Density-matrix bounds for PPO as O–P1–P2 bends, (4e, 4o)

The model geometry is linear, with these bond lengths in Å: P1–O 1.48; P1–P2 1.88. From there the angle O–P1–P2 is set to θ = 90°, 105°, 120°, 135°, 150°, 165° and 180°. At each point H is the Coulomb Hamiltonian of 4 electrons in the 4 natural orbitals of a ¹A′ CASSCF/cc-pVDZ solution, with 17 inner orbitals (14 a′, 3 a″) kept full. This finite model is defined by its integrals in double precision, and its lower bounds say nothing about the continuum.

Orbitals at 165° (Cs labels; main atomic weights):
1 (a″): mixed π; O 2p 83%
2 (a′): mixed; O 2p 77%, P1 3p 12%
3 (a′): in-plane π*(P1–O, P1–P2); P1 3p 30%, O 2p 19%, P2 3p 14%, non-valence 24%
4 (a″): π*(P1–O, P1–P2); P1 3p 37%, P2 3p 18%, non-valence 33%

E(θ) is H's lowest singlet eigenvalue, in millihartree (mEh) from −756.271 hartree. The correlation energy will mean its depth below the restricted Hartree–Fock solution of H that is reached from Φ, the closed-shell determinant of these orbitals with most weight in that state. How do the lower bounds hold up along this path, and do MP2 or coupled cluster fall below them?

Energy bounds are rounded outwards (lower ones down, upper ones up), and MP2, CCSD and CCSD(T) energies towards E. The bounds' gaps, and the percentages that follow, come from the printed numbers.

⟨H⟩ is linear in the one- and two-electron density matrices (the moments), so its minimum under conditions that every state obeys is a lower bound, here certified in interval arithmetic. The minimizing moments are called the optimum. With annihilators a, occupations n = a†a and their total N, ⟨B†B⟩ ≥ 0 for any linear combination B of monomials aa (D), a†a† (Q) or a†a (G). For aaa (T1) or a†aa (T2), the three-electron terms cancel in ⟨B†B + BB†⟩ ≥ 0. The moments are spin-invariant, and obey the sum rules ⟨X(N − 4)⟩ = ⟨XS_z⟩ = 0 for X = 1 or a†a.

Full CI gives the trial state Ψ (¹A′), which is numerically exact, so the gaps below are the lower bounds' own slack.
θ | natural occupations | weight of Φ | correlation energy | E ≤
90° | 1.96 1.92 0.08 0.04 | 0.94 | 78.8 | −18.008
105° | 1.97 1.96 0.04 0.03 | 0.96 | 65.6 | −2.191
120° | 1.97 1.96 0.04 0.03 | 0.96 | 66.2 | −19.439
135° | 1.96 1.96 0.04 0.04 | 0.96 | 67.7 | −41.258
150° | 1.96 1.96 0.04 0.04 | 0.96 | 66.6 | −56.329
165° | 1.96 1.96 0.04 0.04 | 0.96 | 64.7 | −64.512
180° | 1.97 1.97 0.03 0.03 | 0.97 | 62.8 | −66.209

Lower bounds, with each gap as a share of the correlation energy:
θ | DQ | DQG | DQG+T1 | DQG+T1+T2
90° | −221 (258%) | −20.63 (3.3%) | −19.930 (2.4%) | −18.374 (0.46%)
105° | −166.5 (250%) | −3.593 (2.1%) | −3.191 (1.5%) | −2.415 (0.34%)
120° | −186.9 (253%) | −20.892 (2.2%) | −20.494 (1.6%) | −19.708 (0.41%)
135° | −216.3 (259%) | −42.813 (2.3%) | −42.510 (1.8%) | −41.678 (0.62%)
150° | −227.3 (257%) | −57.800 (2.2%) | −57.513 (1.8%) | −56.713 (0.58%)
165° | −229.3 (255%) | −65.860 (2.1%) | −65.591 (1.7%) | −64.859 (0.54%)
180° | −225.1 (253%) | −67.449 (2.0%) | −67.194 (1.6%) | −66.521 (0.50%)
mean seconds | 0.01 | 0.02 | 0.02 | 0.04

Next is the DQG optimum, uncertified. An eigenvalue is the least value of a condition's mean square over B with coefficients of norm 1 (– if above −10⁻⁵).
θ | DQG gap | largest difference from Ψ's occupations | T1 eigenvalue | T2 eigenvalue | gap closed by T1
90° | 2.622 | 0.0073 | −0.0030 | −0.0056 | 27%
105° | 1.402 | 0.0025 | −0.0012 | −0.0020 | 29%
120° | 1.453 | 0.0024 | −0.0014 | −0.0023 | 27%
135° | 1.555 | 0.0027 | −0.00082 | −0.0015 | 19%
150° | 1.471 | 0.0026 | −0.00070 | −0.0013 | 20%
165° | 1.348 | 0.0023 | −0.00063 | −0.0012 | 20%
180° | 1.240 | 0.0020 | −0.00054 | −0.00098 | 21%

At 90°, where the DQG gap is largest in mEh, Ψ has the leading weights |2200⟩ 0.939, |2020⟩ 0.029, |1111⟩ 0.021 (digits are occupations of that point's natural orbitals, in order). The DQG optimum violates T1, for example on orbitals 1 [π on O], 2, 3 [nonbonding] and 4 [π*(P1–O, P1–P2)]. Take B₁ = a₃↓a₃↑a₁↑ and B₂ = a₄↑a₃↑a₂↓ (braces are anticommutators).
rounded mean of | Ψ | DQG
{B₁†, B₁} = n₁↑n₃↑n₃↓ + (1−n₁↑)(1−n₃↑)(1−n₃↓) = 1 − n₁↑ − n₃↑ − n₃↓ + n₁↑n₃↑ + n₁↑n₃↓ + n₃↑n₃↓ | 0.0378 | 0.0434
{B₂†, B₂} = n₂↓n₃↑n₄↑ + (1−n₂↓)(1−n₃↑)(1−n₄↑) | 0.0074 | 0.0066
{B₁†, B₂} = [n₃↑ + (1−n₃↑)]a†₁↑a†₃↓a₄↑a₂↓ = a†₁↑a†₃↓a₄↑a₂↓ | −0.0161 | −0.0182
In the last column the cross term's size exceeds the Cauchy–Schwarz limit √(0.0434×0.0066) = 0.0169. For B = B₁ + 2B₂, ⟨B†B + BB†⟩ = 0.0434 + 4×0.0066 − 4×0.0182 = −0.0030, against 0.0030 in Ψ. Alone, this 2×2 block gives E ≥ −20.44, closing 7.2% of the gap.

At 105°, Ψ has the leading weights |2200⟩ 0.963, |1111⟩ 0.015, |2020⟩ 0.014. The DQG optimum violates T1, for example on orbitals 1 [σ(P1–O)], 2 [π(P1–O)], 3 [π*(P1–O, P1–P2)] and 4 [σ*(P1–O)]. Take B₁ = a₃↓a₂↑a₁↑ and B₂ = a₄↑a₁↓a₁↑.
rounded mean of | Ψ | DQG
{B₁†, B₁} = n₁↑n₂↑n₃↓ + (1−n₁↑)(1−n₂↑)(1−n₃↓) = 1 − n₁↑ − n₂↑ − n₃↓ + n₁↑n₂↑ + n₁↑n₃↓ + n₂↑n₃↓ | 0.0049 | 0.0047
{B₂†, B₂} = n₁↑n₁↓n₄↑ + (1−n₁↑)(1−n₁↓)(1−n₄↑) | 0.0005 | −0.0002
{B₁†, B₂} = [n₁↑ + (1−n₁↑)]a†₂↑a†₃↓a₄↑a₁↓ = a†₂↑a†₃↓a₄↑a₁↓ | −0.0015 | −0.0019
The last column's −0.0002 for B₂ is already impossible, and the cross term makes it worse. For B = B₁ + 2B₂, ⟨B†B + BB†⟩ = 0.0047 − 4×0.0002 − 4×0.0019 = −0.0037, against 0.0009 in Ψ. Alone, this 2×2 block gives E ≥ −3.530, closing 4.5% of the gap.

At 165°, Ψ has the leading weights |2200⟩ 0.964, |1111⟩ 0.015, |2020⟩ 0.010. The DQG optimum violates T1, for example on orbitals 1 [mixed π], 2 [mixed], 3 [in-plane π*(P1–O, P1–P2)] and 4 [π*(P1–O, P1–P2)]. Take B₁ = a₃↓a₂↑a₁↑ and B₂ = a₄↑a₁↓a₁↑.
rounded mean of | Ψ | DQG
{B₁†, B₁} = n₁↑n₂↑n₃↓ + (1−n₁↑)(1−n₂↑)(1−n₃↓) = 1 − n₁↑ − n₂↑ − n₃↓ + n₁↑n₂↑ + n₁↑n₃↓ + n₂↑n₃↓ | 0.0053 | 0.0052
{B₂†, B₂} = n₁↑n₁↓n₄↑ + (1−n₁↑)(1−n₁↓)(1−n₄↑) | 0.0004 | −0.0001
{B₁†, B₂} = [n₁↑ + (1−n₁↑)]a†₂↑a†₃↓a₄↑a₁↓ = a†₂↑a†₃↓a₄↑a₁↓ | −0.0014 | −0.0013
The last column's −0.0001 for B₂ is already impossible, and the cross term makes it worse. For B = B₁ + 3B₂, ⟨B†B + BB†⟩ = 0.0052 − 9×0.0001 − 6×0.0013 = −0.0035, against 0.0005 in Ψ. Alone, this 2×2 block gives E ≥ −65.836, closing 1.8% of the gap.

MP2, CCSD (iterated from the CISD amplitudes) and CCSD(T) are floating-point values for the same H, on the restricted Hartree–Fock solution that Φ relaxes to.
θ | HOMO–LUMO gap (hartree) | MP2 | CCSD | CCSD(T)
90° | 0.62 | −11.1 | −16.10 | −17.44
105° | 0.87 | 6.4 | −1.69 | −1.88
120° | 0.89 | −11.0 | −18.89 | −19.12
135° | 0.91 | −33.7 | −40.48 | −40.91
150° | 0.93 | −48.8 | −55.60 | −56.00
165° | 0.97 | −57.0 | −63.88 | −64.22
180° | 1.01 | −58.7 | −65.66 | −65.95
All the values shown lie above the upper bounds, and so above E.

One point's lower bound and another's upper bound enclose E(105°) − E(180°), which the trial energies put at 64.018.
conditions | at least | at most | width over that
DQG | −3.593 − (−66.209) = 62.616 | −2.191 − (−67.449) = 65.258 | 4.1%
DQG+T1 | −3.191 − (−66.209) = 63.018 | −2.191 − (−67.194) = 65.003 | 3.1%
DQG+T1+T2 | −2.415 − (−66.209) = 63.794 | −2.191 − (−66.521) = 64.33 | 0.84%
DQG proves that 180° is the lowest of these points in this orbital space, whereas DQ cannot rule out 90°, 105°, 120°, 135°, 150° or 165°.